Choosing operators to bound an ionization energy: one B=N bond of iminoborane with its N–B–H3 angle at 105°

Iminoborane (BH₂N, SMILES B=N), with its N–B–H3 angle set to 105°. Bond lengths in Å: B–N 1.24. We keep 4 electrons in 4 localized RHF/6-31G orbitals, and freeze the other 10. Filled in the mean field: 1 = σ(B–N), 2 = π(B–N). Empty: 3 = π*(B–N), 4 = σ*(B–N).

Let a_p and b_p remove an up and a down electron from orbital p, and E_pq = a_p†a_q + b_p†b_q. Then H = Σ h_pq E_pq + ½ Σ (pq|rs) (E_pq E_rs − δ_qr E_ps) is defined by these rounded integrals, with h_pq = h_qp and (pq|rs) = (qp|rs) = (rs|pq). Any others are set to zero. That can drop small repulsion integrals, apart from their mean field, which we add to h. With that and the rounding, this H is only a model of the active space. Energies are in millihartree.
h11 = −2852, h22 = −1955, h33 = −1509, h44 = −1157, h12 = −25, h13 = −48, h14 = 261, h23 = 256, h24 = 38, h34 = 99
(11|11) = 801, (11|22) = 557, (11|33) = 511, (11|44) = 638, (22|22) = 499, (22|33) = 466, (22|44) = 479, (33|33) = 500, (33|44) = 478, (44|44) = 567
(12|12) = 78, (13|13) = 29, (14|14) = 125, (23|23) = 143, (24|24) = 27, (34|34) = 39
(11|12) = 15, (11|13) = 23, (11|14) = −123, (11|23) = −96, (11|24) = −17, (11|34) = −21, (22|12) = 10, (22|13) = 2, (22|14) = −73, (22|23) = −86, (22|24) = −15, (22|34) = −15, (33|12) = −12, (33|14) = −31, (33|23) = −8, (33|24) = −10, (33|34) = −18, (44|12) = 9, (44|13) = 15, (44|14) = −67, (44|23) = −39, (44|24) = −7, (44|34) = −9
(12|13) = −22, (12|14) = −11, (12|23) = −21, (12|24) = −9, (12|34) = 44, (13|14) = −11, (13|23) = −12, (13|24) = 23, (13|34) = −8, (14|23) = 95, (14|24) = 4, (14|34) = 12, (23|34) = 4, (24|34) = 3

Let E₁ be the lowest energy of this finite-basis H for 4 electrons with total spin 0 (sector 1), and E₂ that for 3 electrons with total spin 1/2 (sector 2), in the same orbitals. To bound E₂ − E₁ we need both energies from both sides. ⟨H⟩ is linear in the moments γ_pq = ⟨E_pq⟩ and Γ(pq|rs) = ⟨E_pq E_rs⟩ − δ_qr γ_ps, the spin-free one- and two-electron reduced density matrices (RDMs). As H is real, we can take the state to be real, with γ_pq = γ_qp and Γ(pq|rs) = Γ(rs|pq) = Γ(qp|sr). Minimizing ⟨H⟩ over all values of the moments that meet a chosen set of necessary conditions is a semidefinite program, and gives a lower bound (the variational 2-RDM method, or bootstrap).

Our operators are the excitations E_pq, the triplet excitations M_pq = √6 b_p†a_q, the singlet pairs S_pq = b_q a_p + b_p a_q, the triplet pairs T_pq = √6 a_q a_p, the hole pairs S† and T†, and c_p = √2 a_p and c†. The square roots only clear fractions. Averaging a state over all directions of its spin leaves γ and Γ unchanged, so we always do so, for trial states too. Then γ and Γ determine the averages of our operators' products. Normal ordering gives
⟨E_pq†E_rs⟩ = δ_pr γ_qs + Γ(qp|rs)
⟨M_pq†M_rs⟩ = 3δ_pr γ_qs − Γ(qp|rs) − 2Γ(qs|rp)
⟨S_pq†S_rs⟩ = Γ(pr|qs) + Γ(ps|qr)
For holes, add 2δ_pq w_rs + 2δ_rs w_pq − δ_ps w_rq − δ_rq w_ps to each Γ(pq|rs), where w = δ − γ.

The N-representability conditions that we impose are:
- Sum rules, two for the number of electrons and one for the total spin: in sector 1, Σ γ_pp = 4, Σ_r Γ(pq|rr) = 3γ_pq and Σ_r Γ(pr|rq) = 0, and in sector 2, Σ γ_pp = 3, Σ_r Γ(pq|rr) = 2γ_pq and Σ Γ(pq|qp) = 0.
- Box bounds: 0 ≤ γ_pp ≤ 2, 0 ≤ Γ(pp|qq) ≤ 4, and any other γ is within ±1 and Γ within ±2.
- ⟨A†A⟩ ≥ 0 for each single operator A above.
- The square O†O has ⟨O†O⟩ ≥ 0 for every real combination O of the operators in a chosen basis, so that their moment matrix ⟨A†B⟩ is positive semidefinite. It has a block for each type of operator, and the constant 1 counts as type E. Complete blocks give the P (S, T), Q (S†, T†) and G (E, M) conditions.

This H is small enough to diagonalize, so we do that first. To make a trial state for each sector, we take the main kets of its exact lowest state, and optimize and round their amplitudes. Each trial state, which we don't normalize, gives an upper bound. In its kets, pq creates the singlet pair a_p†b_q† + a_q†b_p†, pp creates a_p†b_p†, and a lone p creates a_p†.
ψ₁ = 500|11 22⟩ − 84|11 33⟩ − 20|22 44⟩ + 13|11 23⟩ − 12|14 23⟩ + 9|12 34⟩ − 7|12 33⟩ − 6|11 44⟩ − 6|22 33⟩ + 5|33 44⟩ + 4|11 34⟩ + 3|14 33⟩ + 3|22 34⟩
Its energy is U₁ ≈ −6284.425, and its correlation energy, counted from its first ket, is 42. The orbitals hold 1.99, 1.94, 0.06 and 0.01 electrons.

ψ₂ = 500|11 2⟩ − 88|11 3⟩ − 19|44 2⟩ − 12|14 2⟩ − 11|14 3⟩ − 9|23 1⟩ − 7|33 2⟩ + 7|34 1⟩ + 6|12 4⟩ + 6|22 1⟩ + 6|44 3⟩ − 4|22 3⟩ + 3|34 2⟩
Its energy is U₂ ≈ −5853.055, and its correlation energy, counted from the determinant of its most occupied natural orbitals, is 11.2. The orbitals hold 1.99, 0.97, 0.03 and 0.01 electrons. We also solve each sector with complete blocks beforehand, and use those bounds and the exact energies to decide when to stop.

Each sector's gap is its U minus its lower bound, a gain is a rise of that bound, and the window on E₂ − E₁ is the sum of the two gaps. We use one basis for both sectors. We start with these operators in the basis:
Complete blocks: S, T†
The bounds are then −6511.9 and −6680.

At each step we look for single operators or groups of up to three that would rule out either sector's minimizer, and shortlist them by cheap estimates that use the trial states. We try each candidate by solving both sectors again, and keep the one that narrows the window most per operator. Those that we show or work through are picked afterwards: the winner, the best for each sector alone, and a sample that favours the better ones. We give each with the lowest eigenvalue that its block would have at each sector's minimizer. It can gain only where that is negative. Choices are made before rounding, and ties or very near ties are broken arbitrarily. Gains, losses and computed bounds follow from the rounded gaps, so a very small gain or loss shows as zero. Moments, matrix entries, weights and other diagnostics are each rounded from unrounded values, so they can disagree in the last digits, or show as zero when small. Numbers are computed in floating point unless they are called proved. Proved bounds are rounded outwards, and their differences come from the printed numbers. By the minimizer we mean the optimal moments, taken near their analytic centre if they aren't unique.

The dual solution is a certificate: it writes ⟨H⟩ as the bound plus nonnegative terms, such as weighted squares. A term's slack is its value in ψ, so the slacks add up to the gap and show where the bound, or ψ, falls short. In a tight certificate, an operator's square can therefore have a large weight only if the operator nearly annihilates ψ. A certificate's split into squares isn't unique, so squares that we quote in different places can come from different splits.

Step 1. The gaps are 227.5 and 827. We try 18 candidates, and show 9.
Sector 1. Terms with most slack, taking at most one from each block: the square of S22 + 0.91 S11 + 0.59 S44 + 0.38 S33 + … with weight 22 has 144; the square of T12† + 0.44 T14† − 0.26 T23† − 0.2 T34† + … with weight 163 has 31.
The minimizer in sector 1 has Γ(12|22) = 1.34 (0.00 in ψ₁; coefficient 20 in ⟨H⟩, counting every term with this moment), γ22 = 1.92, Γ(11|22) = 3.79, Γ(12|21) = −1.92 and Γ(22|22) = 1.92. For O = M12 + M22,
⟨O†O⟩ = [3γ22 − 2Γ(11|22) − Γ(12|21)] + [3γ22 − 3Γ(22|22)] − 6Γ(12|22) = 0.10 + 0.00 − 8.04 = −7.94, against 0.03 in ψ₁.
add | eigenvalue in sector 1 | in sector 2 | gain in sector 1 | in sector 2
E11, E12, E21 | −2.5 | −0.16 | 141.6 | 13
E43, E44 | 0.023 | −1.0 | 0.0 | 118
M11, M12, M14 | −4.0 | −6.2 | 20.4 | 295
M12, M21 | −5.6 | −0.22 | 126.3 | 4
M12, M22 | −4.0 | 0.10 | 15.8 | 0
M33, M34 | −0.069 | −2.9 | 5.4 | 119
M43, M44 | 0.032 | −2.9 | 0.0 | 118
S11†, S14† | −0.22 | −2.4 | 10.3 | 243
c3, c4 | 0.044 | −1.0 | 0.0 | 118
We keep S11† and S14†. Since S14† puts an electron into the nearly full σ(B–N), it nearly annihilates ψ₂, and its square averages to only 0.0080 there. The new certificate in sector 2 has S14† in the square of S11† − 0.62 S14†, with weight 97, and its cross terms with S14† supply 241 of the coefficient 522 of γ14 in ⟨H⟩.

Step 2. The gaps are 217.2 and 584. We try 16 candidates, and show 8.
Sector 1. The off-diagonal moments that lower the minimizer's energy most, relative to ψ₁, are Γ(12|12) = −1.94 (0.00 in ψ₁; coefficient 78 in ⟨H⟩), Γ(14|23) = −0.55 (−0.13 in ψ₁; coefficient 190 in ⟨H⟩), Γ(11|23) = 0.44 (0.08 in ψ₁; coefficient −192 in ⟨H⟩) and Γ(11|12) = −1.36 (0.01 in ψ₁; coefficient 30 in ⟨H⟩).
Sector 2. Terms with most slack: the square of T12† + 0.66 T24† − 0.57 T13† − 0.47 T34† + … with weight 59 has 158; 177(1 + γ23) has 147.
The minimizer in sector 1 has Γ(12|12) = −1.94 (0.00 in ψ₁; coefficient 78 in ⟨H⟩), γ11 = 1.95, γ22 = 1.95, Γ(11|11) = 1.93 and Γ(22|22) = 1.95. For O = S11† + S22†,
⟨O†O⟩ = [4 − 4γ11 + 2Γ(11|11)] + [4 − 4γ22 + 2Γ(22|22)] + 4Γ(12|12) = 0.06 + 0.10 − 7.76 = −7.60, against 0.14 in ψ₁.
add | eigenvalue 1 | eigenvalue 2 | gain 1 | gain 2
E11, E12, E21 | −2.5 | −0.12 | 139.7 | 10
E12, E21 | −1.9 | −0.094 | 129.5 | 10
E12, E21, E22 | −2.5 | −0.36 | 140.0 | 13
M12, M21 | −5.8 | −0.12 | 129.0 | 2
S13† | −0.17 | −1.6 | 8.1 | 130
S22† | −3.8 | −0.57 | 127.0 | 13
S24† | −0.060 | −0.47 | 2.1 | 35
S33† | −0.038 | −0.0022 | 2.9 | 0
We keep S22†, which puts a singlet pair into π(B–N). Since S22† puts an electron into the nearly full π(B–N), it nearly annihilates ψ₁, and its square averages to only 0.11 there. The new certificate in sector 1 has S22† in the square of S11† + 0.57 S22† − 0.26 S14†, with weight 30, and its cross terms with S22† supply 69 of the coefficient 78 of Γ(12|12) in ⟨H⟩.

Step 3. The gaps are 90.2 and 571. We try 14 candidates, and show 9.
The minimizer in sector 2 has γ34 = −1 (0.00 in ψ₂; coefficient 198 in ⟨H⟩), γ33 = 0.04, γ44 = 0.02, Γ(33|33) = 0.01, Γ(33|34) = −0.01, Γ(33|44) = 0.02 and Γ(34|43) = 0.02. For O = M33 + M34,
⟨O†O⟩ = [3γ33 − 3Γ(33|33)] + [3γ44 − 2Γ(33|44) − Γ(34|43)] + 2[3γ34 − 3Γ(33|34)] = 0.09 + 0.00 − 5.94 = −5.85, against 0.11 in ψ₂.
add | eigenvalue 1 | eigenvalue 2 | gain 1 | gain 2
M33, M34 | −0.040 | −2.9 | 2.4 | 127
M43, M44 | 0.0031 | −2.9 | 0.0 | 127
S12† | −2.5 | −4.4 | 12.3 | 84
S13† | −0.43 | −1.5 | 16.2 | 132
S23† | −0.032 | −1.6 | 1.0 | 156
S33† | −0.16 | −0.0064 | 4.7 | 1
S34† | −0.020 | −0.11 | 0.7 | 10
S44† | −0.079 | −0.048 | 6.6 | 8
c3, c4 | 0.046 | −1.0 | 0.0 | 126
We keep S23†, which puts a singlet pair into π(B–N) and π*(B–N). To see why S22† and S23† go together, note that S22†|11 3⟩ = −2 S23†|11 2⟩. These kets have amplitudes −88 and 500 in ψ₂, so they cancel in S22† − 0.35 S23†. Its square averages to 0.014 in ψ₂, against 0.13 for S22† alone. The new certificate in sector 2 has S23† in the square of S22† − 0.75 S23† + 0.19 S11† − 0.07 S14†, with weight 70, and its cross terms with S23† supply 213 of the coefficient 512 of γ23 in ⟨H⟩.

Step 4. The gaps are 89.2 and 415. We try 13 candidates, and show 9.
The minimizer in sector 2 has Γ(11|13) = −0.37 (0.02 in ψ₂; coefficient 46 in ⟨H⟩), γ13 = 0.20 (0.02 in ψ₂; coefficient −96 in ⟨H⟩), γ11 = 1.91, γ33 = 0.15, Γ(11|11) = 1.83, Γ(11|33) = 0.25 and Γ(13|31) = −0.10. For O = S11† + S13†,
⟨O†O⟩ = [4 − 4γ11 + 2Γ(11|11)] + [2 − γ11 − γ33 + Γ(11|33) + Γ(13|31)] + 2[2Γ(11|13) − 2γ13] = 0.02 + 0.09 − 2.28 = −2.17, against 0.02 in ψ₂.
add | eigenvalue 1 | eigenvalue 2 | gain 1 | gain 2
M11, M12 | −2.9 | −5.3 | 12.0 | 70
M11, M21 | −2.7 | −1.3 | 11.8 | 36
M33, M34 | −0.037 | −2.8 | 2.3 | 134
M43, M44 | 0.0007 | −2.7 | 0.0 | 135
S12† | −2.6 | −4.3 | 18.4 | 104
S13† | −0.45 | −1.7 | 18.9 | 192
S24† | −0.0041 | −1.5 | 0.2 | 72
S33† | −0.27 | −0.10 | 13.5 | 7
S34† | −0.017 | −0.31 | 0.6 | 28
We keep S13†, which puts a singlet pair into σ(B–N) and π*(B–N).

Step 5. The gaps are 70.3 and 222.7. We try 13 candidates, and show 8.
The minimizer in sector 1 has Γ(14|23) = −0.61 (−0.13 in ψ₁; coefficient 190 in ⟨H⟩), γ22 = 1.91, γ44 = 0.05, Γ(14|41) = 0.00 and Γ(23|32) = 0.00. For O = E14 + 0.3 E32,
⟨O†O⟩ = [γ44 + Γ(14|41)] + 0.09[γ22 + Γ(23|32)] + 0.6Γ(14|23) = 0.050 + 0.172 − 0.366 = −0.144, against 0.11 in ψ₁.
add | eigenvalue 1 | eigenvalue 2 | gain 1 | gain 2
E14, E32 | −0.13 | −0.30 | 29.3 | 22.0
M11, M12 | −2.5 | −2.5 | 5.3 | 17.6
M12, M22 | −2.6 | 0.20 | 5.3 | 0.0
M42, M44 | 0.0059 | −1.9 | 0.0 | 34.3
S12† | −2.3 | −2.5 | 9.7 | 85.0
S24† | −0.013 | −1.4 | 0.2 | 39.8
S34† | −0.017 | −0.27 | 1.4 | 18.4
T12, T14 | 0.0006 | −1.9 | 0.0 | 34.5
We keep S12†, which puts a singlet pair into σ(B–N) and π(B–N). The new certificate in sector 2 has S12† in the square of S12† − 0.26 S13† − 0.13 S14† + 0.04 S11† + …, with weight 134, and its cross terms with S12† supply all of the coefficient −34 of Γ(11|24) in ⟨H⟩.

Step 6. The gaps are 60.6 and 137.7. We try 12 candidates, and show 8.
Sector 1. Slack in each block or other part of the certificate, leaving out any that rounds to zero: single operators 1, S 25, S† 3, T† 32.
The minimizer in sector 1 has Γ(14|23) = −0.61 (−0.13 in ψ₁; coefficient 190 in ⟨H⟩), γ22 = 1.92, γ33 = 0.08, γ44 = 0.05, Γ(14|32) = −0.01, Γ(14|41) = 0.00, Γ(23|23) = −0.37 and Γ(23|32) = 0.00. For O = E14 + 0.6 E23 + 0.4 E32,
⟨O†O⟩ = [γ44 + Γ(14|41)] + 0.36[γ33 + Γ(23|32)] + 0.16[γ22 + Γ(23|32)] + 1.2Γ(14|32) + 0.8Γ(14|23) + 0.48Γ(23|23) = 0.05 + 0.03 + 0.31 − 0.01 − 0.49 − 0.18 = −0.29, against 0.12 in ψ₁.
add | eigenvalue 1 | eigenvalue 2 | gain 1 | gain 2
E12, E34, E43 | −0.0062 | −0.56 | 0.1 | 43.8
E14, E23, E32 | −0.19 | −0.58 | 38.2 | 51.3
E14, E32 | −0.13 | −0.30 | 28.8 | 23.4
E14, E32, E41 | −0.17 | −0.41 | 38.5 | 39.2
S24†, S33†, S44† | −0.19 | −0.17 | 6.1 | 26.2
S33† | −0.10 | −0.036 | 4.5 | 2.9
S34† | −0.020 | −0.056 | 0.9 | 8.1
S44† | −0.073 | −0.15 | 3.5 | 14.6
We keep E14, E23 and E32.

Step 7. The gaps are 22.37 and 86.4. We try 24 candidates, and show 10.
Sector 2. Terms with most slack: the square of T12† + 0.22 T24† − 0.15 T13† − 0.13 T34† + … with weight 105 has 24; the square of S44 + 0.75 S14 + 0.3 S11 + 0.27 S13 + … with weight 98 has 23.
The minimizer in sector 2 has Γ(14|23) = −0.31 (−0.06 in ψ₂; coefficient 190 in ⟨H⟩), Γ(14|14) = −0.32 (−0.08 in ψ₂; coefficient 125 in ⟨H⟩), Γ(23|32) = −0.038 (0.00 in ψ₂; coefficient 143 in ⟨H⟩), γ11 = 1.90, γ33 = 0.069, γ44 = 0.06, Γ(14|32) = −0.006 and Γ(14|41) = 0.05. For O = E23 + 0.5 E14 + 0.2 E41,
⟨O†O⟩ = [γ33 + Γ(23|32)] + 0.25[γ44 + Γ(14|41)] + 0.04[γ11 + Γ(14|41)] + Γ(14|32) + 0.4Γ(14|23) + 0.2Γ(14|14) = 0.031 + 0.028 + 0.078 − 0.006 − 0.124 − 0.064 = −0.057, against 0.090 in ψ₂.
add | eigenvalue 1 | eigenvalue 2 | gain 1 | gain 2
E11 | −0.0046 | −0.17 | 0.40 | 20.4
E12, E21, E41 | −0.071 | −0.13 | 11.79 | 12.4
E13 | −0.0060 | −0.20 | 0.19 | 5.2
E21 | −0.034 | −0.0073 | 0.71 | 0.5
E22 | −0.0046 | −0.062 | 0.48 | 3.2
E41 | −0.044 | −0.089 | 10.83 | 9.3
E44 | −0.0028 | −0.0081 | 0.37 | 0.7
S34† | −0.0052 | −0.080 | 0.16 | 10.5
S44† | −0.044 | −0.24 | 2.53 | 24.3
T14, T23 | 0 | −0.52 | 0.00 | 9.6
We keep S44†, which puts a singlet pair into σ*(B–N).

Step 8. The gaps are 19.84 and 62.1. We try 24 candidates, and show 7.
Sector 1. Slack by part: single operators 1.4, E 5.1, S 7.5, S† 3.0, T† 2.8.
The minimizer in sector 2 has Γ(14|23) = −0.22 (−0.06 in ψ₂; coefficient 190 in ⟨H⟩). For A = E14, B = E23, C = E32 and D = E43,
⟨A†A⟩ = γ44 + Γ(14|41) = 0.0526
⟨A†B⟩ = Γ(14|32) = −0.0073, ⟨B†B⟩ = γ33 + Γ(23|32) = 0.055
⟨A†C⟩ = Γ(14|23) = −0.2190, ⟨B†C⟩ = Γ(23|23) = −0.015, ⟨C†C⟩ = γ22 + Γ(23|32) = 0.949
⟨A†D⟩ = Γ(14|34) = −0.0060, ⟨B†D⟩ = Γ(23|34) = −0.038, ⟨C†D⟩ = Γ(23|43) = 0.007, ⟨D†D⟩ = γ33 + Γ(34|43) = 0.084
So O = A + 0.3B + 0.23C + 0.2D has ⟨O†O⟩ = −0.0024, against 0.046 in ψ₂.
add | eigenvalue 1 | eigenvalue 2 | gain 1 | gain 2
E13 | −0.0032 | −0.15 | 0.10 | 4.0
E21 | −0.040 | −0.0042 | 0.72 | 0.4
E24 | −0.0010 | −0.15 | 0.08 | 3.0
E33 | −0.0067 | −0.24 | 1.89 | 15.0
E41 | −0.041 | −0.027 | 9.29 | 3.7
E43 | −0.000006 | −0.0020 | 0.01 | 0.3
S24† | −0.10 | −0.10 | 0.75 | 9.5
We keep E33, which counts the electrons in π*(B–N). The new certificate in sector 2 has E33 in the square of E14 + 0.26 E32 + 0.21 E33 + 0.2 E23, with weight 237.

Step 9. The gaps are 17.95 and 47.1. We try 24 candidates, and show 7.
Sector 1. Terms with most slack: the square of E14 + 0.14 E32 + 0.13 E23 + 0.1 E33 with weight 516 has 5.3; the square of S44 − 0.6 S24 + 0.36 S33 − 0.23 S34 + … with weight 144 has 4.5; the square of S11† + 0.24 S22† − 0.2 S14† − 0.19 S23† + … with weight 86 has 1.8.
Sector 2. Slack by part: single operators 1.1, E 9.2, S 11.3, S† 9.6, T† 15.9.
The minimizer in sector 2 has Γ(14|23) = −0.21 (−0.06 in ψ₂; coefficient 190 in ⟨H⟩) and Γ(11|14) = −0.21 (−0.05 in ψ₂; coefficient −246 in ⟨H⟩). For A = E14, B = E32 and C = E11,
⟨A†A⟩ = γ44 + Γ(14|41) = 0.049
⟨A†B⟩ = Γ(14|23) = −0.21, ⟨B†B⟩ = γ22 + Γ(23|32) = 0.96
⟨A†C⟩ = γ14 + Γ(11|14) = −0.40, ⟨B†C⟩ = Γ(11|23) = −0.34, ⟨C†C⟩ = γ11 + Γ(11|11) = 3.84
So O = A + 0.2B + 0.1C has ⟨O†O⟩ = −0.052, against 0.033 in ψ₂.
add | eigenvalue 1 | eigenvalue 2 | gain 1 | gain 2
1 | −0.0071 | −0.073 | 0.61 | 12.4
E11 | −0.0084 | −0.081 | 0.63 | 12.5
E21 | −0.029 | −0.047 | 0.59 | 2.7
E41 | −0.038 | −0.025 | 9.21 | 3.3
M14, M21, M41 | −0.092 | −0.038 | 1.05 | 2.5
S34† | −0.010 | −0.043 | 0.31 | 5.8
T14, T23, T34 | 0.0001 | −0.62 | 0.00 | 16.7
We keep E11, which counts the electrons in σ(B–N).

Step 10. The gaps are 17.32 and 34.6. We try 22 candidates, and show 6.
The minimizer in sector 1 has Γ(14|14) = −0.195 (−0.08 in ψ₁; coefficient 125 in ⟨H⟩), Γ(14|23) = −0.220 (−0.13 in ψ₁; coefficient 190 in ⟨H⟩), γ11 = 1.98, γ22 = 1.94, γ44 = 0.022, Γ(14|32) = 0.04, Γ(14|41) = 0.004 and Γ(23|32) = 0.00. For O = E14 + 0.1 E32 + 0.1 E41,
⟨O†O⟩ = [γ44 + Γ(14|41)] + 0.01[γ22 + Γ(23|32)] + 0.01[γ11 + Γ(14|41)] + 0.2Γ(14|23) + 0.2Γ(14|14) + 0.02Γ(14|32) = 0.0260 + 0.0194 + 0.0198 − 0.0440 − 0.0390 + 0.0008 = −0.0170, against 0.010 in ψ₁.
add | eigenvalue 1 | eigenvalue 2 | gain 1 | gain 2
E34 | −0.00037 | −0.24 | 0.02 | 12.4
E41 | −0.039 | −0.031 | 9.37 | 5.2
M11, M44 | −0.012 | −0.011 | 0.51 | 0.1
M14, M21, M41 | −0.10 | −0.043 | 1.06 | 2.0
M22, M33 | −0.011 | 0.091 | 0.69 | 0.0
S34† | −0.0094 | −0.023 | 0.42 | 2.9
We keep E41, which moves an electron from σ(B–N) to σ*(B–N). The new certificate in sector 1 has E41 in the square of E14 + 0.4 E23 + 0.14 E32 + 0.08 E41 + …, with weight 436, and its cross terms with E41 supply 70 of the coefficient 125 of Γ(14|14) in ⟨H⟩.

Step 11. The gaps are 7.95 and 29.44. We try 22 candidates, and show 6.
Sector 2. Terms with most slack: the square of T14† − 0.65 T12† + 0.32 T23† − 0.09 T13† + … with weight 36 has 10; the square of S34 − 0.92 S24 − 0.42 S33 + 0.24 S12 + … with weight 88 has 4.0; the square of E14 + 0.18 E32 + 0.16 E23 + 0.13 E33 + … with weight 327 has 3.5.
The minimizer in sector 2 has Γ(12|23) = 0.22 (0.02 in ψ₂; coefficient −42 in ⟨H⟩), γ11 = 1.95, γ13 = 0.07, γ33 = 0.049, Γ(12|21) = −0.98 and Γ(23|32) = −0.020. For O = E23 − 0.3 E21,
⟨O†O⟩ = [γ33 + Γ(23|32)] + 0.09[γ11 + Γ(12|21)] − 0.6[γ13 + Γ(12|23)] = 0.029 + 0.087 − 0.174 = −0.058, against 0.11 in ψ₂.
add | eigenvalue 1 | eigenvalue 2 | gain 1 | gain 2
E13 | −0.012 | −0.11 | 0.56 | 8.78
E21 | −0.042 | −0.090 | 0.87 | 9.13
E31 | −0.0017 | −0.0027 | 0.34 | 0.39
E34 | −0.0016 | −0.26 | 0.19 | 13.91
M14, M21, M41 | −0.12 | −0.027 | 0.62 | 1.16
S33† | −0.075 | −0.033 | 2.30 | 2.97
We keep E34, which moves an electron from σ*(B–N) to π*(B–N).

Step 12. The gaps are 7.76 and 15.53. We try 21 candidates, and show 6.
Sector 2. Terms with most slack: the square of T14† − 0.17 T13† + 0.12 T23† + 0.03 T12† + … with weight 88 has 4.1; the square of S24 − 0.63 S34 + 0.39 S13 + 0.21 S23 + … with weight 126 has 3.2; the square of E14 + 0.24 E33 + 0.22 E34 + 0.2 E23 + … with weight 440 has 1.7.
The minimizer in sector 2 has Γ(12|24) = 0.18 (0.05 in ψ₂; coefficient −18 in ⟨H⟩). For A = S12† and B = S24†,
⟨A†A⟩ = 2 − γ11 − γ22 + Γ(11|22) + Γ(12|21) = 0.008
⟨A†B⟩ = −γ14 + Γ(12|24) + Γ(14|22) = 0.167, ⟨B†B⟩ = 2 − γ22 − γ44 + Γ(22|44) + Γ(24|42) = 1.02
So O = A − 0.2B has ⟨O†O⟩ = −0.018, against 0.033 in ψ₂.
add | eigenvalue 1 | eigenvalue 2 | gain 1 | gain 2
1 | −0.0011 | −0.010 | 0.15 | 2.47
E12 | −0.011 | −0.16 | 0.46 | 6.11
E42 | −0.000054 | −0.000007 | 0.01 | 0.00
S24† | −0.081 | −0.034 | 0.68 | 2.21
S33† | −0.073 | −0.018 | 2.18 | 1.18
T14, T23 | 0.0002 | −0.32 | 0.00 | 5.22
We keep E12, which moves an electron from π(B–N) to σ(B–N).

Step 13. The gaps are 7.30 and 9.42. We try 20 candidates, and show 11.
The minimizer in sector 2 has Γ(12|34) = −0.030 (−0.010 in ψ₂; coefficient 88 in ⟨H⟩), Γ(12|21) = −0.972 (−0.964 in ψ₂; coefficient 78 in ⟨H⟩), γ22 = 0.973, γ33 = 0.031 and Γ(34|43) = 0.004. For O = E12 + 0.6 E43,
⟨O†O⟩ = [γ22 + Γ(12|21)] + 0.36[γ33 + Γ(34|43)] + 1.2Γ(12|34) = 0.001 + 0.013 − 0.036 = −0.022, against 0.0045 in ψ₂.
add | eigenvalue 1 | eigenvalue 2 | gain 1 | gain 2
E13 | −0.011 | −0.0086 | 0.64 | 0.73
E21 | −0.029 | −0.0017 | 1.33 | 0.25
E24 | −0.0084 | −0.0088 | 0.62 | 0.17
E42 | −0.000032 | −0.026 | 0.01 | 2.52
E43 | −0.010 | −0.018 | 1.07 | 2.85
E44 | −0.00069 | −0.013 | 0.06 | 1.19
M14, M21, M41 | −0.046 | 0.0006 | 0.19 | 0.00
S24† | −0.051 | −0.032 | 0.37 | 1.96
S33† | −0.068 | −0.013 | 1.88 | 0.96
T12, T24, T34 | 0.0046 | −0.043 | 0.00 | 1.99
T24, T34 | 0.0075 | −0.025 | 0.00 | 1.14
We keep E43, which moves an electron from π*(B–N) to σ*(B–N).

Step 14. The gaps are 6.23 and 6.57. We try 19 candidates, and show 8.
Sector 1. Terms with most slack: the square of S34 − 0.93 S33 + 0.79 S24 − 0.33 S23 + … with weight 75 has 1.8; the square of S11† + 0.24 S22† + 0.21 S13† − 0.19 S14† + … with weight 75 has 0.8.
The minimizer in sector 1 has Γ(12|12) = −0.017 (0.005 in ψ₁; coefficient 78 in ⟨H⟩), Γ(13|13) = −0.101 (−0.02 in ψ₁; coefficient 29 in ⟨H⟩), γ11 = 1.988, γ22 = 1.931, γ33 = 0.07, Γ(11|11) = 1.985, Γ(22|22) = 1.930, Γ(23|23) = −0.33 and Γ(33|33) = 0.07. For O = S11† + 0.9 S22† + 0.2 S33†,
⟨O†O⟩ = [4 − 4γ11 + 2Γ(11|11)] + 0.81[4 − 4γ22 + 2Γ(22|22)] + 0.04[4 − 4γ33 + 2Γ(33|33)] + 3.6Γ(12|12) + 0.8Γ(13|13) + 0.72Γ(23|23) = 0.018 + 0.110 + 0.154 − 0.061 − 0.081 − 0.238 = −0.098, against 0.017 in ψ₁.
add | eigenvalue 1 | eigenvalue 2 | gain 1 | gain 2
1 | −0.0026 | −0.0066 | 0.36 | 1.40
E13 | −0.010 | −0.0065 | 0.70 | 0.56
E21 | −0.015 | −0.0019 | 0.41 | 0.35
E24 | −0.018 | −0.014 | 0.80 | 1.13
E31 | −0.0019 | −0.00074 | 0.47 | 0.17
M14, M22, M32 | −0.016 | 0.014 | 0.09 | 0.00
S33† | −0.066 | −0.012 | 1.90 | 0.95
S34† | −0.014 | −0.0092 | 0.46 | 1.05
We keep S33†, which puts a singlet pair into π*(B–N). Note that S22†|11 33⟩ = S33†|11 22⟩. These kets have amplitudes −84 and 500 in ψ₁, so they cancel in S22† + 0.17 S33†. Its square averages to 0.0014 in ψ₁, against 0.11 for S22† alone. The new certificate in sector 1 has S33† in the square of S13† + 0.99 S11† + 0.59 S22† + 0.13 S33† + …, with weight 34, and its cross terms with S33† supply 18 of the coefficient 29 of Γ(13|13) in ⟨H⟩.

Step 15. The gaps are 4.33 and 5.62. We try 18 candidates, and show 6.
The minimizer in sector 1 has γ34 = −0.0079 (−0.0050 in ψ₁; coefficient 198 in ⟨H⟩) and Γ(24|42) = −0.012 (−0.008 in ψ₁; coefficient 27 in ⟨H⟩). For A = E24, B = E23, C = E32 and D = E41,
⟨A†A⟩ = γ44 + Γ(24|42) = 0
⟨A†B⟩ = γ34 + Γ(23|42) = −0.0058, ⟨B†B⟩ = γ33 + Γ(23|32) = 0.0669
⟨A†C⟩ = Γ(23|24) = 0.004, ⟨B†C⟩ = Γ(23|23) = −0.325, ⟨C†C⟩ = γ22 + Γ(23|32) = 1.94
⟨A†D⟩ = Γ(14|24) = −0.012, ⟨B†D⟩ = Γ(14|23) = −0.137, ⟨C†D⟩ = Γ(14|32) = 0.03, ⟨D†D⟩ = γ11 + Γ(14|41) = 1.99
So O = A + 0.7B + 0.1C + 0.05D has ⟨O†O⟩ = −0.0062, against 0.0028 in ψ₁.
add | eigenvalue 1 | eigenvalue 2 | gain 1 | gain 2
1 | −0.0014 | −0.0060 | 0.17 | 1.22
E22 | −0.0023 | −0.0087 | 0.16 | 0.95
E24 | −0.0077 | −0.016 | 0.91 | 1.02
M12, M13, M42 | 0.0013 | −0.023 | 0.00 | 0.81
M12, M13, M43 | 0.0063 | −0.022 | 0.00 | 0.78
S34† | −0.012 | −0.010 | 0.77 | 1.08
We keep E24, which moves an electron from σ*(B–N) to π(B–N). The new certificate in sector 2 has E24 in the square of E24 − 0.74 E34 − 0.34 E33 − 0.17 E12 + …, with weight 65.

Step 16. The gaps are 3.42 and 4.60. We try 15 candidates, and show 8.
The minimizer in sector 2 has Γ(11|23) = −0.327 (−0.338 in ψ₂; coefficient −192 in ⟨H⟩). For A = S13†, B = S12† and C = S34†,
⟨A†A⟩ = 2 − γ11 − γ33 + Γ(11|33) + Γ(13|31) = 0.008
⟨A†B⟩ = −γ23 + Γ(11|23) + Γ(12|31) = 0.0090, ⟨B†B⟩ = 2 − γ11 − γ22 + Γ(11|22) + Γ(12|21) = 0.012
⟨A†C⟩ = −γ14 + Γ(13|34) + Γ(14|33) = 0.068, ⟨B†C⟩ = Γ(13|24) + Γ(14|23) = −0.090, ⟨C†C⟩ = 2 − γ33 − γ44 + Γ(33|44) + Γ(34|43) = 1.97
So O = A − 0.9B − 0.1C has ⟨O†O⟩ = −0.0086, against 0.011 in ψ₂.
add | eigenvalue 1 | eigenvalue 2 | gain 1 | gain 2
1 | −0.00087 | −0.0033 | 0.04 | 0.56
E13 | −0.0032 | −0.0021 | 0.27 | 0.06
E21, E44 | −0.0077 | −0.0071 | 0.20 | 1.03
E31 | −0.00091 | −0.00054 | 0.20 | 0.14
E42 | −0.00069 | −0.00058 | 0.05 | 0.06
M14, M21, M34 | −0.0049 | 0.013 | 0.01 | 0.00
S24† | −0.015 | −0.0041 | 0.09 | 0.26
S34† | −0.0080 | −0.0083 | 0.42 | 0.85
We keep S34†, which puts a singlet pair into π*(B–N) and σ*(B–N). The new certificate in sector 2 has S34† in the square of S13† − 0.64 S12† − 0.62 S14† + 0.46 S11† − 0.07 S34† + …, with weight 75, and its cross terms with S34† supply −10 of the coefficient −22 of Γ(13|14) in ⟨H⟩.

Step 17. The gaps are 3.00 and 3.75. We try 14 candidates, and show 7.
Sector 2. Terms with most slack: the square of E12 − 0.81 E14 − 0.68 E23 + 0.44 E43 + … with weight 159 has 0.9; the square of S13† − 0.65 S12† − 0.58 S14† + 0.35 S11† + … with weight 78 has 0.6.
The minimizer in sector 1 has Γ(13|42) = −0.0035 (−0.0001 in ψ₁; coefficient 46 in ⟨H⟩) and Γ(24|42) = −0.0103 (−0.0082 in ψ₁; coefficient 27 in ⟨H⟩). For A = E24 and B = E13,
⟨A†A⟩ = γ44 + Γ(24|42) = 0.0005
⟨A†B⟩ = Γ(13|42) = −0.0035, ⟨B†B⟩ = γ33 + Γ(13|31) = 0.0010
So O = A + 0.9B has ⟨O†O⟩ = −0.0050, against 0.0015 in ψ₁.
add | eigenvalue 1 | eigenvalue 2 | gain 1 | gain 2
E13 | −0.0035 | −0.0021 | 0.28 | 0.12
E21 | −0.0026 | −0.0029 | 0.10 | 0.42
E21, E22, E44 | −0.0027 | −0.0063 | 0.17 | 0.98
E31 | −0.00047 | −0.00023 | 0.14 | 0.06
E42 | −0.00037 | −0.00020 | 0.05 | 0.02
M12, M34 | −0.0027 | 0.014 | 0.03 | 0.00
T13, T24, T34 | 0.0028 | −0.012 | 0.00 | 0.78
We keep E21, which moves an electron from σ(B–N) to π(B–N).

Step 18. The gaps are 2.901 and 3.33. We try 15 candidates, and show 6.
Sector 1. Terms with most slack: the square of S24 − 0.51 S14 − 0.44 S23 − 0.16 S34 + … with weight 127 has 0.7; the square of E14 + 0.73 E23 − 0.39 E12 + 0.32 E24 + … with weight 281 has 0.5.
Sector 2. Slack by part: single operators 0.46, E 1.59, S 0.59, S† 0.68, T† 0.01.
Sector 2. Off the diagonal, the energy is lowered most by Γ(14|23) = −0.070 (−0.057 in ψ₂; coefficient 190 in ⟨H⟩), Γ(14|14) = −0.096 (−0.077 in ψ₂; coefficient 125 in ⟨H⟩) and Γ(11|23) = −0.329 (−0.338 in ψ₂; coefficient −192 in ⟨H⟩).
The minimizer in sector 1 has Γ(14|14) = −0.100 (−0.080 in ψ₁; coefficient 125 in ⟨H⟩) and Γ(13|24) = −0.015 (0.011 in ψ₁; coefficient 46 in ⟨H⟩). For A = M14, B = M41 and C = M32,
⟨A†A⟩ = 3γ44 − 2Γ(11|44) − Γ(14|41) = 0.0189
⟨A†B⟩ = −3Γ(14|14) = 0.300, ⟨B†B⟩ = 3γ11 − 2Γ(11|44) − Γ(14|41) = 5.95
⟨A†C⟩ = −2Γ(13|24) − Γ(14|23) = 0.168, ⟨B†C⟩ = −2Γ(12|34) − Γ(14|32) = 0.02, ⟨C†C⟩ = 3γ22 − 2Γ(22|33) − Γ(23|32) = 5.80
So O = A − 0.05B − 0.03C has ⟨O†O⟩ = −0.0010, against 0.0017 in ψ₁.
add | eigenvalue 1 | eigenvalue 2 | gain 1 | gain 2
1 | −0.000091 | −0.0019 | 0.007 | 0.46
E13 | −0.0040 | −0.0026 | 0.449 | 0.18
E22 | −0.00011 | −0.0024 | 0.009 | 0.40
E42 | −0.00019 | −0.00028 | 0.019 | 0.03
M14, M32, M41 | −0.0010 | −0.00021 | 0.020 | 0.00
T24, T34 | 0.010 | −0.0048 | 0.000 | 0.29
We keep E13, which moves an electron from π*(B–N) to σ(B–N). Note that E13|12 33⟩ = −E32|11 22⟩. These kets have amplitudes −7 and 500 in ψ₁, so they cancel in E13 − 0.014 E32. Its square averages to 0.00068 in ψ₁, against 0.0011 for E13 alone. The new certificate in sector 1 has E13 in the square of E24 + 0.99 E13 + 0.37 E12 − 0.13 E14 + …, with weight 74, and its cross terms with E13 supply −19 of the coefficient −22 of Γ(13|41) in ⟨H⟩.

Step 19. The gaps are 2.452 and 3.15. We try 14 candidates, and show 7.
Sector 1. Slack by part: E 0.63, S 0.85, S† 0.52, T† 0.45.
The minimizer in sector 1 has Γ(13|42) = −0.0023 (−0.0001 in ψ₁; coefficient 46 in ⟨H⟩) and Γ(13|24) = −0.04 (0.01 in ψ₁; coefficient 46 in ⟨H⟩). For A = E24, B = E13 and C = E31,
⟨A†A⟩ = γ44 + Γ(24|42) = 0.00269
⟨A†B⟩ = Γ(13|42) = −0.00233, ⟨B†B⟩ = γ33 + Γ(13|31) = 0.00322
⟨A†C⟩ = Γ(13|24) = −0.0365, ⟨B†C⟩ = Γ(13|13) = −0.0193, ⟨C†C⟩ = γ11 + Γ(13|31) = 1.93
So O = A + 0.8B + 0.03C has ⟨O†O⟩ = −0.00036, against 0.0026 in ψ₁.
add | eigenvalue 1 | eigenvalue 2 | gain 1 | gain 2
1 | −0.000008 | −0.0014 | 0.001 | 0.33
E22, E44 | −0.0039 | −0.0020 | 0.266 | 0.46
E31 | −0.0014 | −0.00066 | 0.271 | 0.04
E31, E42 | −0.0021 | −0.00083 | 0.382 | 0.08
S24† | −0.00053 | −0.0021 | 0.046 | 0.32
T13, T24, T34 | 0.0001 | −0.0063 | 0.000 | 0.66
T14, T23, T24 | 0 | −0.0058 | 0.000 | 0.34
We keep S24†, which puts a singlet pair into π(B–N) and σ*(B–N). The new certificate in sector 2 has S24† in the square of S12† − 0.9 S13† + 0.47 S14† − 0.05 S24† + …, with weight 109, and its cross terms with S24† supply −12 of the coefficient −18 of Γ(12|24) in ⟨H⟩.

Step 20. The gaps are 2.406 and 2.832. We try 13 candidates, and show 6.
The minimizer in sector 1 has Γ(13|42) = −0.0022 (−0.0001 in ψ₁; coefficient 46 in ⟨H⟩) and Γ(13|24) = −0.04 (0.01 in ψ₁; coefficient 46 in ⟨H⟩). For A = E24, B = E13 and C = E31,
⟨A†A⟩ = γ44 + Γ(24|42) = 0.00253
⟨A†B⟩ = Γ(13|42) = −0.00216, ⟨B†B⟩ = γ33 + Γ(13|31) = 0.00309
⟨A†C⟩ = Γ(13|24) = −0.0385, ⟨B†C⟩ = Γ(13|13) = −0.0154, ⟨C†C⟩ = γ11 + Γ(13|31) = 1.93
So O = A + 0.8B + 0.03C has ⟨O†O⟩ = −0.00026, against 0.0026 in ψ₁.
add | eigenvalue 1 | eigenvalue 2 | gain 1 | gain 2
1 | −0.000017 | −0.00080 | 0.004 | 0.187
E22 | −0.00010 | −0.0014 | 0.003 | 0.275
E22, E44 | −0.0042 | −0.0018 | 0.273 | 0.357
E31 | −0.0013 | −0.00062 | 0.244 | 0.064
E42 | −0.0010 | −0.00051 | 0.135 | 0.081
M12, M34, M43 | −0.0057 | 0.010 | 0.138 | 0.000
We keep E22 and E44. The sum E22 + E33 counts the electrons in π(B–N) and π*(B–N) together, and that number fluctuates much less than its parts: its variance is 0.0018 in ψ₂, against 0.031 for E22 alone. The new certificate in sector 2 has E22 in the square of E23 + 0.68 E24 + 0.65 E22 + 0.39 E33 + …, with weight 106, and its cross terms with E22 supply 137 of the coefficient 512 of γ23 in ⟨H⟩.

Step 21. The gaps are 2.133 and 2.475. We try 10 candidates, and show 5.
The minimizer in sector 1 has Γ(14|14) = −0.105 (−0.080 in ψ₁; coefficient 125 in ⟨H⟩) and Γ(13|24) = −0.021 (0.011 in ψ₁; coefficient 46 in ⟨H⟩). For A = M14, B = M41 and C = M32,
⟨A†A⟩ = 3γ44 − 2Γ(11|44) − Γ(14|41) = 0.0191
⟨A†B⟩ = −3Γ(14|14) = 0.316, ⟨B†B⟩ = 3γ11 − 2Γ(11|44) − Γ(14|41) = 5.95
⟨A†C⟩ = −2Γ(13|24) − Γ(14|23) = 0.165, ⟨B†C⟩ = −2Γ(12|34) − Γ(14|32) = 0.02, ⟨C†C⟩ = 3γ22 − 2Γ(22|33) − Γ(23|32) = 5.80
So O = A − 0.05B − 0.03C has ⟨O†O⟩ = −0.0022, against 0.0017 in ψ₁.
add | eigenvalue 1 | eigenvalue 2 | gain 1 | gain 2
E31 | −0.0010 | −0.0012 | 0.198 | 0.138
M12, M34, M43 | −0.00076 | 0.011 | 0.003 | 0.000
M14, M23, M32 | −0.0018 | 0.012 | 0.016 | 0.000
M14, M32, M41 | −0.0024 | −0.00053 | 0.153 | 0.002
T13, T34 | 0.013 | −0.00095 | 0.000 | 0.077
We keep E31, which moves an electron from σ(B–N) to π*(B–N).

Step 22. The gaps are 1.935 and 2.337. We try 9 candidates, and show 5.
Sector 2. Terms with most slack: the square of E12 + 0.43 E23 + 0.38 E43 + 0.36 E22 + … with weight 163 has 0.39; the square of S24 − 0.6 S34 − 0.27 S23 + 0.07 S44 + … with weight 166 has 0.38.
The minimizer in sector 1 has Γ(33|44) = 0.012 (0.006 in ψ₁) and Γ(13|42) = −0.0017 (−0.0001 in ψ₁; coefficient 46 in ⟨H⟩). For A = M34, B = M12 and C = M21,
⟨A†A⟩ = 3γ44 − 2Γ(33|44) − Γ(34|43) = 0.00839
⟨A†B⟩ = −Γ(12|43) − 2Γ(13|42) = 0.00674, ⟨B†B⟩ = 3γ22 − 2Γ(11|22) − Γ(12|21) = 0.0083
⟨A†C⟩ = −Γ(12|34) − 2Γ(14|32) = −0.0326, ⟨B†C⟩ = −3Γ(12|12) = −0.0126, ⟨C†C⟩ = 3γ11 − 2Γ(11|22) − Γ(12|21) = 0.165
So O = A − 0.6B + 0.15C has ⟨O†O⟩ = −0.00051, against 0.012 in ψ₁.
add | eigenvalue 1 | eigenvalue 2 | gain 1 | gain 2
E42 | −0.00062 | −0.0010 | 0.064 | 0.178
M12, M21, M34 | −0.00038 | 0.012 | 0.001 | 0.000
M12, M34, M43 | −0.00025 | 0.011 | 0.000 | 0.000
M14, M32, M41 | −0.0026 | −0.0015 | 0.207 | 0.015
T23, T24 | 0.0008 | −0.0028 | 0.000 | 0.094
We keep E42, which moves an electron from π(B–N) to σ*(B–N). Note that E43|11 3⟩ = E42|11 2⟩. These kets have amplitudes −88 and 500 in ψ₂, so they cancel in E43 + 0.18 E42. Its square averages to 0.0037 in ψ₂, against 0.033 for E43 alone.

With 26 operators added, the gaps are 1.871 and 2.159. We stop here to keep the program small. Complete blocks would leave 0.767 and 1.200. This is what each of the earlier choices is now worth:
operators | loss in sector 1 if removed | in sector 2
S11†, S14† | 1.75 | 4.88
S22† | 1.37 | 3.65
S23† | 0.079 | 1.48
S13† | 0.027 | 0.087
S12† | 0.035 | 0.170
E14, E23, E32 | 52.0 | 29.0
S44† | 0.420 | 0.697
E33 | 0.244 | 0.134
E11 | 0.167 | 0.143
E41 | 11.02 | 6.85
E34 | 0.207 | 0.067
E12 | 0.233 | 0.815
E43 | 0.218 | 0.518
S33† | 1.101 | 0.305
E24 | 0.736 | 0.212
S34† | 0.054 | 0.062
E21 | 0.143 | 0.246
E13 | 0.704 | 0.196
S24† | 0.018 | 0.153
E22, E44 | 0.179 | 0.538
E31 | 0.167 | 0.192

The sum-of-squares certificate for the conditions that we chose, rounded to rational numbers and verified in exact arithmetic, proves E₁ ≥ −6286.296. These are some of its main squares:
weight | operator | slack
553 | E14 + 0.21 E23 + 0.1 E32 + 0.07 E33 + … | 0.24
207 | E23 + 0.26 E34 + 0.26 E44 − 0.22 E22 + … | 0.25
117 | E12 + 0.4 E43 − 0.28 E34 + 0.27 E44 + … | 0.08
60 | S22† − 0.4 S23† + 0.16 S33† − 0.14 S14† + … | 0.03

The sum-of-squares certificate for the conditions that we chose, rounded to rational numbers and verified in exact arithmetic, proves E₂ ≥ −5855.214. These are some of its main squares:
weight | operator | slack
609 | E14 + 0.3 E23 + 0.08 E32 + 0.08 E33 + … | 0.17
254 | E12 + 0.54 E43 + 0.23 E44 + 0.13 E22 + … | 0.33
181 | E23 + 0.33 E22 − 0.23 E13 + 0.2 E44 + … | 0.10
94 | S11† + 0.33 S12† + 0.2 S22† − 0.15 S14† + … | 0.17

With the trial states, we have proved −6286.296 ≤ E₁ ≤ −6284.425 and −5855.214 ≤ E₂ ≤ −5853.054, and so 429.211 ≤ E₂ − E₁ ≤ 433.242. In particular, sector 1 is the lower. This holds for this rounded H, and is not a bound for the real molecule. Our earlier diagonalization gave E₂ − E₁ ≈ 431.245.